Combining N-representability conditions on a budget: 7 electrons in 6 orbitals of the radical anion of acrylic acid with its C2–H8 bond stretched to 2.25 Å

C₃H₄O₂⁻, the radical anion of acrylic acid (SMILES C=CC(=O)O, with its heavy atoms numbered from the left), with its C2–H8 bond stretched from 1.09 to 2.25 Å. Bond lengths in Å: C1–C2, C2–C3 1.39; C3–O4 1.26. We keep 7 electrons in 6 atom-centred combinations of ROHF/6-31G orbitals of the doublet, and freeze the other 32. They are 1 = sp(C2→H8), 2 = s(H8), 3 = p(C3), 4 = p(O4), 5 = p(C1), 6 = p(C2).

H = Σ h_pq E_pq + ½ Σ (pq|rs)(E_pq E_rs − δ_qr E_ps), where E_pq = a_p†a_q + b_p†b_q, and a and b annihilate up and down electrons. Our bounds are for this finite model, defined by these rounded integrals, with h_pq = h_qp, (pq|rs) = (qp|rs) = (rs|pq) and all others zero. All energies are in millihartree.
h11 = −2018, h22 = −1471, h33 = −1761, h44 = −1863, h55 = −1487, h66 = −1968, h12 = −70, h34 = −149, h35 = −1, h36 = −127, h45 = 7, h56 = −123
(11|11) = 646, (11|22) = 286, (11|33) = 302, (11|44) = 210, (11|55) = 294, (11|66) = 551, (22|22) = 592, (22|33) = 175, (22|44) = 162, (22|55) = 169, (22|66) = 236, (33|33) = 636, (33|44) = 353, (33|55) = 198, (33|66) = 326, (44|44) = 781, (44|55) = 140, (44|66) = 212, (55|55) = 557, (55|66) = 309, (66|66) = 613
(12|12) = 9, (13|13) = 1, (15|15) = 1, (16|16) = 41, (23|23) = 1, (25|25) = 1, (26|26) = 1, (34|34) = 4, (35|35) = 1, (36|36) = 5, (46|46) = 1, (56|56) = 4
(11|12) = −21, (11|34) = −3, (11|35) = 2, (11|36) = −8, (11|45) = −2, (11|46) = 7, (11|56) = −4, (22|12) = −9, (22|45) = −1, (22|46) = 1, (22|56) = −1, (33|12) = −7, (33|34) = −4, (33|35) = 7, (33|36) = −9, (33|45) = −1, (33|46) = 2, (33|56) = −3, (44|34) = −4, (44|35) = 3, (44|36) = −6, (44|45) = −4, (44|46) = 8, (44|56) = −3, (55|12) = −9, (55|34) = −3, (55|35) = 7, (55|36) = −3, (55|45) = −3, (55|46) = 2, (66|12) = −23, (66|34) = −4, (66|35) = 2, (66|36) = −6, (66|45) = −2, (66|46) = 8, (66|56) = −1
(12|36) = 1, (12|46) = −1, (13|16) = −2, (14|16) = 1, (15|16) = −3, (34|46) = −1, (35|36) = −1, (36|46) = −1

What is the best lower bound on the energy E of the lowest doublet that we can find, if the conditions that we add to P, Q and G may cost 800 in all? The variational 2-RDM (two-electron reduced density matrix) lower bound, or bootstrap, is a semidefinite program. Its unknowns are the one- and two-body moments (expectation values), and it minimizes ⟨H⟩ under conditions that the true state meets. The moments that it finds, the minimizer, need not be those of any state. They can be taken real, and averaged over spin rotations and the changes of orbitals' signs that leave H unchanged. For an open shell, averaging over rotations makes the program smaller but the bound weaker. We start with the sum rules ⟨N⟩ = 7, ⟨E_pq N⟩ = 7⟨E_pq⟩ and ⟨S²⟩ = ¾, and with ⟨O†O⟩ ≥ 0 for every O that removes two electrons (the P condition), adds two (Q) or moves one (G).

For orbital 1, say, n1 = E11, m1 = 2 − n1, q1 = n1 − 1, S1 is its spin, and z1 and s1 project on zero and single occupation. A configuration lists the number of electrons in each orbital. The upper bound comes from a trial state, here the lowest doublet eigenvector, at −7214.481. Its main configurations, with their weights rounded down, are 111211 22.6%, 110212 11.1%, 111112 7.9%, 112111 6.8%, 021211 5.8%, 111220 5.2%. Numbers are computed in floating point unless they are called proved. Proved bounds are rounded outwards. Unproved energies and gains can be off by 1 in their last digit, as we round them so that they add up. Working uses the printed numbers, an expectation value given without working uses the unrounded moments, and a 0 may be a small number rounded.

P, Q and G give −7228.146, which leaves a gap of 13.665. We show a few of the moments, rounded, in units of 10⁻³. We mostly pick ones that differ a lot from the trial state's, or that a test below depends on.
moment | meaning | trial state | minimizer
q1 | excess electrons in sp(C2→H8) | −170 | −148
q2 | excess electrons in s(H8) | 170 | 184
S1·S5 | spin correlation of sp(C2→H8) and p(C1) | −11 | 13
S3·S4 | spin correlation of p(C3) and p(O4) | −144 | −161
S5·S6 | spin correlation of p(C1) and p(C2) | −177 | −220
E65 | an electron from p(C1) to p(C2) | 570 | 581
E61² | a pair from sp(C2→H8) to p(C2) | −14 | −32
Against the trial state, the minimizer changes the terms of H that move no electrons by −20.88. Among the others, it saves most on moving an electron from p(C1) to p(C2) (−3.06).

Erdahl's T1 condition is ⟨O†O + OO†⟩ ≥ 0 for any sum O of products of three annihilators. The three-body terms cancel. T2 is like T1, but for products of a creator followed by two annihilators. The negative eigenvalues of the whole T1 matrix, over spin orbitals, add up to −358 in those units, with most weight on products of the orbitals 356 (11%), 125 (6%), 346 (5%) and 156 (5%). Those of T2 add up to −1630, led by 6†56 (4%), 6†36 (3%), 5†36 (2%) and 3†56 (2%).

To find the numbered tests, we scan thousands of simple inequalities at the minimizer, and pick a few that it breaks, favouring short ones with a large estimated gain.

(1) X = q1 + q2, the electrons in sp(C2→H8) and s(H8) less 2, takes integer values, so X² ≥ X.
⟨X⟩ = ⟨q1 + q2⟩ = −148 + 184 = 36
⟨X²⟩ = ⟨2 − s1 − s2 + 2 q1q2⟩ = 2000 − 719 − 710 + 2(−280) = 11
⟨½X(X − 1)⟩ = ½(11) − ½(36) = −12.5, which is impossible. The trial state gives 0.5.

(2) An odd number of electrons in p(C3), p(O4), p(C1) and p(C2) leaves a net spin. With Y = q3 − m4 + q5 + q6 and T = S3 + S4 + S5 + S6, Y + 2Tz is odd, so its square is at least 1, and averaging over rotations gives 3Y² + 4T² ≥ 3.
⟨Y²⟩ = ⟨3 + m4 − s3 + 2 z4 − s5 − s6 − 2 q3m4 + 2 q3q5 + 2 q3q6 − 2 m4q5 − 2 m4q6 + 2 q5q6⟩ = 3000 + 380 − 632 + 2(6) − 739 − 564 − 2(151) + 2(−24) + 2(−198) − 2(111) − 2(109) + 2(−131) = 9
⟨T²⟩ = ⟨¾ s3 + ¾ s4 + ¾ s5 + ¾ s6 + 2 S3·S4 + 2 S3·S5 + 2 S3·S6 + 2 S4·S5 + 2 S4·S6 + 2 S5·S6⟩ = ¾(632) + ¾(367) + ¾(739) + ¾(564) + 2(−161) + 2(50) + 2(−207) + 2(39) + 2(−32) + 2(−220) = 664.5
⟨3Y² + 4T² − 3⟩ = 3(9) + 4(664.5) − 3000 = −315, which is impossible. The trial state gives 23.4.

T2′ extends T2 by letting each of its two squares add its own single annihilators, on any of the same orbitals, to O. Braces limit O to some orbitals. Three sets in braces give the orbitals for each of O's three factors. Doublet or quartet limits O to that spin. We can ask that a few orbitals have a positive reduced density matrix, with only the electron numbers and spins that the other orbitals can complete. Its higher moments are new unknowns, shared with any other condition on those orbitals.
A condition's cost is its number of Lagrange multipliers: one for an equation or inequality, and r(r + 1)/2 for each spin block with r rows, which makes 2034 for P, Q and G. Its least eigenvalue is that of its matrix at the current minimizer, in the moments' units, with a row for each distinct product of operators. Its gain is the rise in the bound when we add it and solve again. A density matrix has a row for each allowed state. Higher moments are chosen to make the least eigenvalue as large as possible, even where kept conditions share them.
These are the candidates, each tried on its own. Some come from the tests. The others are of types drawn at random, with any orbitals picked from many choices for a large estimated gain, at this minimizer or at the one with another candidate added.
condition | cost | least eigenvalue | gain
(a) (2) alone | 1 | – | 1.305
(b) (1) for every choice of orbitals | 15 | – | 0.558
(c) T2 on {1,2} | 39 | 5.4 | 0.000
(d) density matrix of {3,5,6} | 104 | −1.0 | 1.826
(e) density matrix of {1,2,6} | 104 | −0.63 | 1.987
(f) T2 on {3,4,5,6}†{1,2}{1,2} | 146 | −20 | 1.405
(g) quartet T2 on {3,4,6}†{3,5,6}{4,5,6} | 171 | −14 | 2.394
(h) T2′ on {3,4,5,6}†{5,6}{5,6} | 310 | −6.9 | 1.263

Do the gains add? We try some pairs.
conditions | cost | sum of their gains | gain together
(a) and (c) | 40 | 1.305 | 1.305
(a) and (e) | 105 | 3.292 | 3.064
(b) and (c) | 54 | 0.558 | 0.558
(b) and (d) | 119 | 2.384 | 2.178
(b) and (e) | 119 | 2.545 | 1.987
(b) and (h) | 325 | 1.821 | 1.629
(c) and (e) | 143 | 1.987 | 1.987
(c) and (f) | 185 | 1.405 | 1.405
(d) and (e) | 208 | 3.813 | 3.937
(d) and (g) | 275 | 4.220 | 3.632
(d) and (h) | 414 | 3.089 | 2.354
(f) and (h) | 456 | 2.668 | 2.616
Of these pairs, (d) and (h) overlap most, by 0.735. (d) and (e) help each other most, by 0.124.

These are all the combinations that fit the budget and leave no room for another candidate.
conditions | cost | sum of their gains | gain together
(a), (b), (c), (d), (e), (f) and (g) | 580 | 9.475 | 6.287
(a), (b), (c), (d), (e), (f) and (h) | 719 | 8.344 | 5.105
(a), (b), (c), (d), (e), (g) and (h) | 744 | 9.333 | 5.985
(a), (b), (c), (d), (f), (g) and (h) | 786 | 8.751 | 4.537
(a), (b), (c), (e), (f), (g) and (h) | 786 | 8.912 | 5.507
We keep (a), (b), (c), (d), (e), (f) and (g). Adding up the separate gains would have made the same choice.

The gap is now 7.378. What is still wrong with the minimizer? The unit is now 10⁻⁴.
moment | meaning | trial state | minimizer
S1·S3 | spin correlation of sp(C2→H8) and p(C3) | −123 | −271
S1·S6 | spin correlation of sp(C2→H8) and p(C2) | 249 | 514
S2·S6 | spin correlation of s(H8) and p(C2) | −272 | −611
E65 | an electron from p(C1) to p(C2) | 5705 | 5725
E61² | a pair from sp(C2→H8) to p(C2) | −144 | −405
Against the trial state, the minimizer changes the terms of H that move no electrons by −11.12. Among the others, it saves most on moving a pair from sp(C2→H8) to p(C2) (−1.07), then an electron from p(C1) to p(C2) (−0.73), then an electron from p(O4) to p(C3) (−0.44).

The negative eigenvalues of T1 add up to −1487, led by 334 (6%), 125 (6%), 346 (6%) and 156 (5%). Those of T2 add up to −7117, led by 1†12 (3%), 2†12 (2%), 6†36 (2%) and 6†56 (2%).

Leaving out each addition in turn would lose 0.000, 0.000, 0.000, 1.128, 1.819, 0.312 and 1.503. So T2 on {1,2}, for one, could now be dropped. For comparison, P, Q and G would leave 5.411 with all of T1 at a cost of 2695, or 0.667 with all of T2′ at a cost of 30201.

For the member of the multiplet with Sz = S, which S₊ annihilates, instead of the average over rotations, P, Q and G alone would cost 5772 and leave an energy gap of 6.585.

For the conditions that we kept, the Lagrange multipliers write H as a constant plus terms with nonnegative expectation values (a sum-of-squares certificate, too long to print). Rounding them and the trial state, checking in exact arithmetic and rounding the result outwards proves −7221.860 ≤ E ≤ −7214.480.
Evaluating the certificate in the trial state shows where the remaining gap is, rounded so as to add up: 0.771 in P, 0.594 in Q, 2.925 in G, 0.520 in the density matrix of {3,5,6}, 0.974 in the density matrix of {1,2,6}, 0.337 in T2 on {3,4,5,6}†{1,2}{1,2} and 1.257 in quartet T2 on {3,4,6}†{3,5,6}{4,5,6}. The other conditions have under 0.001 each.